A Delsarte–Yudin test of the cross-polytope in 6 dimensions as a ground state of −r on S⁵

N = 12 classical particles lie on the unit sphere in ℝ⁶, and r is the chord between two. The energy E sums −r over all 66 pairs, and E₀ is its minimum. The candidate is the vectors in ℝ⁶ with 1 entry ±1 and any others 0, normalized.

Bounds are rounded outwards (lower ones down, upper ones up).

A vector that shares j nonzero positions with a given one, i of them with the opposite sign, can be chosen in C(1, j) C(j, i) C(5, 1 − j) 2^(1 − j) ways, and the inner product is j − 2i.

With t = x·y = 1 − r²/2, a pair has f(t) = −(2 − 2t)^(1/2). The zonal polynomials of S⁵ are P₁ = t, P₂ = (6t² − 1)/5, P₃ = (8t³ − 3t)/5, P₄ = (80t⁴ − 48t² + 3)/35, … Decimals are calculated from unrounded values, and then rounded.
t | partners n | f | P₂ | P₃ | P₄
−1 | 1 | −2 | 1 | −1 | 1
0 | 10 | −1.41421356 | −1/5 | 0 | 3/35
So E/N = ½ Σ n f = −8.0710678. The candidate's structure factors S_k = 1 + Σ n P_k are S₁ = 0, S₂ = 0, S₃ = 0, S₄ = 20/7, so it's a 3-design. Any configuration's S_k are sums of squares, and for h = Σ c_k P_k,
2E/N = 12c₀ − h(1) + Σ n (f − h) + Σ_(k≥1) c_k S_k.
A bound needs h ≤ f and c₁, c₂, … ≥ 0.

Equality needs h to touch f at each of the candidate's values of t, tangentially except at −1. That takes degree 2, which the design's strength covers. The divided differences of f at −1, 0, 0 are
order 0: −2, −1.41421356, −1.41421356
order 1: 0.585786438, 0.707106781
order 2: 0.121320344
Newton's products expand as
t + 1 = 1 + P₁
(t + 1)t = 1/6 + P₁ + (5/6) P₂
So h = −1.39399351 + 0.707106781 P₁ + 0.101100286 P₂. The slack f − h = (t + 1)t² f⁽³⁾(ξ)/6 is nonnegative, like every derivative of f.

Hence E₀/N ≥ (12c₀ − h(1))/2 ≈ (12 × (−1.39399351) − (−0.58578644))/2. Both slack sums vanish exactly on the candidate, so it is a ground state, and −8.071068 ≤ E₀/N ≤ −8.071067. Newton's products have no negative coefficient on P₁, P₂, …, so the proof works for every f with nonnegative derivatives: the candidate is universally optimal in Cohn and Kumar's sense.

Lower degrees give −8.125 (degree 1, contacts at −0.091).